The order of the low levels of two electrons on charges 3/2, 1/2, 1/2, 1/2 and 1/2 (centred tetrahedron, R = 2.5 bohr)

Two electrons move in the continuum around fixed point charges: X(2), X(3), X(4) and X(5) form a regular tetrahedron, at a distance R from X(1) at its centre, where R = 2.5. In atomic units Ĥ = h₁ + h₂ + 1/r₁₂, with h = −∇²/2 − (3/2)/r_X(1) − (1/2)/r_X(2) − (1/2)/r_X(3) − (1/2)/r_X(4) − (1/2)/r_X(5). Energies omit the Coulomb energy among the centres, 4·(3/4)/2.5 + 6·(1/4)/4.082 ≈ 1.567. The point group is Td, with X(1) at (0, 0, 0) and X(2) at (1.44, 1.44, 1.44) and the others placed by symmetry. Levels are numbered 1¹A₁, 2¹A₁, … in each sector. How much of their order can be proved?

Bounds are rounded outwards (lower ones down, upper ones up). Gaps come from the printed numbers.

The states of h below −0.28 are counted by the eigenvalues above 1 of its Birman–Schwinger kernel. Expanding that in 1425 Sturmians, with a bound on the rest, shows that eigenvalue number 31 is at most 0.962, so there are only 30: 5×a₁ + 6×t₂ + 2×e + t₁. Gaussian orbitals |i⟩ approximate those, and 2×a₁ + 2×t₂ + e more allow for correlation. Bounds on their residuals prove h ≥ Σ eᵢ|i⟩⟨i| − 0.28(1 − P), where P projects on all 40. These are the main ones used below, with their radius about the centre of charge, their mean inverse distance from each kind of centre (which shows where they sit) and their e:

orbital | √⟨r²⟩ | ⟨1/r_X(1)⟩ | ⟨1/r_X(2)⟩ | e
1a₁ | 1.14 | 1.50 | 0.40 | −1.9248
1t₂ | 2.58 | 0.49 | 0.39 | −0.9989
2a₁ | 3.04 | 0.57 | 0.36 | −0.9194
2t₂ | 3.60 | 0.34 | 0.32 | −0.6346
1e | 3.9 | 0.31 | 0.28 | −0.5872
3t₂ | 5.1 | 0.29 | 0.23 | −0.5129

Without repulsion a configuration has its bare energy, the sum of its e. A state with an electron outside P is only known to lie above −1.9248 − 0.28 = −2.2048, a ceiling on every bound from these orbitals. Bazley's projection restores part of the repulsion: by Cauchy–Schwarz, 1/r₁₂ is at least the operator that is (Q r₁₂ Q)⁻¹ on a set Q of configurations and 0 elsewhere, so that replacement lowers every level. Here Q holds all 1600 products, and the true Ĥ in the same space gives upper bounds (16 s). Each gap is relative to the level's distance below the one-electron ion at −1.925.

level | leading configuration (uncertified) | its bare energy | lower | upper | gap
1¹A₁ | (1a₁)² 88% | −1.9248 − 1.9248 = −3.8496 | −3.087 | −3.045 | 3.8%
1³T₂ | 1a₁ 1t₂ 94% | −1.9248 − 0.9989 = −2.9237 | −2.538 | −2.533 | 0.82%
1³A₁ | 1a₁ 2a₁ 94% | −1.9248 − 0.9194 = −2.8442 | −2.501 | −2.495 | 1.1%
1¹T₂ | 1a₁ 1t₂ 87% | −1.9248 − 0.9989 = −2.9237 | −2.497 | −2.486 | 2.0%
2¹A₁ | 1a₁ 2a₁ 69% | −1.9248 − 0.9194 = −2.8442 | −2.422 | −2.397 | 5.3%
2³T₂ | 1a₁ 2t₂ 85% | −1.9248 − 0.6346 = −2.5594 | −2.272 | −2.267 | 1.5%
2¹T₂ | 1a₁ 2t₂ 82% | −1.9248 − 0.6346 = −2.5594 | −2.271 | −2.264 | 2.1%
1³E | 1a₁ 1e 86% | −1.9248 − 0.5872 = −2.5120 | −2.247 | −2.242 | 1.6%
1¹E | 1a₁ 1e 85% | −1.9248 − 0.5872 = −2.5120 | −2.246 | −2.241 | 1.6%
3³T₂ | 1a₁ 3t₂ 72% | −1.9248 − 0.5129 = −2.4377 | −2.214 | −2.209 | 1.8%

The same calculation puts every other level at −2.206 or above, so exactly 2·1 + 1·2 + 3·3 + 1·6 + 3·9 = 46 states lie lower, counting each level's spin and spatial degeneracy. The proved order is 1¹A₁ < 1³T₂ < {1³A₁, 1¹T₂} < 2¹A₁ < {2³T₂, 2¹T₂} < {1³E, 1¹E} < 3³T₂, with overlapping enclosures in braces.

Separate Temple–Lehmann bounds with correlated Gaussians narrow 1¹A₁ to [−3.0509292, −3.0508677], 1³T₂ to [−2.5340678, −2.5339888] and 1³A₁ to [−2.497480, −2.497351]. That sharpens the order to 1¹A₁ < 1³T₂ < 1³A₁ < 1¹T₂ < 2¹A₁ < {2³T₂, 2¹T₂} < {1³E, 1¹E} < 3³T₂.

Where one configuration makes up at least half of both a triplet and a singlet of the same symmetry, the best of these enclosures test Hund's rule. The means are those of the pure configuration in each spin:

configuration | levels | ⟨r₁₂⟩ | ⟨1/r₁₂⟩ | singlet − triplet | lower level
1a₁ 1t₂ | 1³T₂, 1¹T₂ | 2.76, 2.48 | 0.422, 0.514 | [0.0369888, 0.0480678] | triplet
1a₁ 2a₁ | 1³A₁, 2¹A₁ | 3.07, 2.96 | 0.373, 0.507 | [0.075351, 0.100480] | triplet
1a₁ 2t₂ | 2³T₂, 2¹T₂ | 3.56, 3.54 | 0.325, 0.340 | [−0.004, 0.008] | undecided
1a₁ 1e | 1³E, 1¹E | 3.83, 3.82 | 0.301, 0.309 | [−0.004, 0.006] | undecided